Two electrons in a double well, in one dimension

Two electrons (ħ = m = 1) move in the continuum on the whole line, in the potential v(x) = −2 exp(−(x + 1.25)²) − 2.5 exp(−(x − 1.25)²). They have the softened Coulomb repulsion w(r) = 1/√(r² + 0.0625). E is the lowest singlet, and E′ the lowest triplet.

Bounds, including those on v and orbital energies, are rounded outwards (lower ones down, upper ones up). Gaps come from the printed numbers.

Cutting the line at ±7 with Neumann conditions can only lower E, and v ≥ −0.001 outside. With one or two electrons out there, their repulsion dropped and the rest bounded as below, the energy is at least −1.640 − 0.001 = −1.641 or −2 × 0.001 = −0.002. So a lower bound for |x| < 7 holds on the whole line, up to −1.641.

Inside the cuts, orbitals 1 to 5 have energies of at least −1.640, −1.194, −0.271, 0.020, 0.067. Dropping w gives E ≥ −2 × 1.640 = −3.280.

A preliminary trial state gives E ≤ −2.41. Bazley's inequality w ≥ P[P(w + c)⁻¹P]⁻¹P − c holds for any projection P and shift c > 0. If P keeps the orbital products with energy under the cutoff −2.41 + c, all others stay at or above −2.41, and a finite matrix gives the bound. For the orbitals (1,1) alone, ⟨w⟩ ≈ 1.686 would become 1/0.5131 − 0.7 ≈ 1.249 at c = 0.7. The cutoff −1.71 keeps (1,1), (1,2), (1,3) and (2,2), where 1/(w + 0.7) ≈ [[0.513, −0.126, 0.043, −0.078], [−0.126, 0.718, −0.117, 0.138], [0.043, −0.117, 0.664, −0.062], [−0.078, 0.138, −0.062, 0.564]]. From unrounded entries and orbital energies, H becomes [[−1.918, 0.313, −0.060, 0.203], [0.313, −1.991, 0.222, −0.309], [−0.060, 0.222, −1.051, 0.108], [0.203, −0.309, 0.108, −1.197]], which gives −2.423. The best trial state's main configurations in the first eight orbitals have these uncertified weights.
orbitals | energy | in that matrix's lowest state | in the best trial state (hard-wall orbitals)
(1,2) | −1.640 − 1.194 = −2.834 | 0.5322 | 0.5470
(1,1) | −2 × 1.640 = −3.280 | 0.3514 | 0.3218
(2,2) | −2 × 1.194 = −2.388 | 0.0883 | 0.0943
(1,3) | −1.640 − 0.271 = −1.911 | 0.0281 | 0.0316
(2,3) | −1.194 − 0.271 = −1.465 | left out | 0.0032
(3,3) | −2 × 0.271 = −0.542 | left out | 0.0008
(1,5) | −1.640 + 0.067 = −1.573 | left out | 0.0005
all others | – | under 0.0005 | 0.0008

Rayleigh–Ritz with walls at ±7 gives upper bounds, and gaps are relative to w's effect, 0.865.
c | cutoff | Neumann states | lower | upper | gap | time
0.7 | −1.71 | 4 | −2.423 | −2.400 | 2.7% | 40 ms
1.5 | −0.91 | 12 | −2.4180 | −2.4097 | 0.96% | 30 ms
3 | 0.59 | 34 | −2.4161 | −2.4134 | 0.31% | 40 ms
10 | 7.59 | 152 | −2.41499 | −2.41460 | 0.045% | 70 ms
30 | 27.59 | 477 | −2.414844 | −2.414805 | 0.0045% | 0.29 s
So −2.414844 ≤ E ≤ −2.414805. Removing one electron leaves one electron in [−1.63986, −1.63985], costing 0.774945 to 0.774994.

The same method encloses the other state.
state | bound without w (inside the cuts) | main orbitals and weight | lower | upper | minus E
lowest triplet | −2.834 | (1,2), 98% | −2.384187 | −2.384175 | [0.030618, 0.030669]

Other repulsions give:
w | E | E′ − E
0.1/√(r² + 0.0625) | [−3.11963, −3.11960] | [0.33376, 0.33381]
0.25/√(r² + 0.0625) | [−2.91951, −2.91945] | [0.20361, 0.20369]
0.5/√(r² + 0.0625) | [−2.69518, −2.69511] | [0.09297, 0.09305]
1.5/√(r² + 0.0625) | [−2.18988, −2.18984] | [0.01336, 0.01343]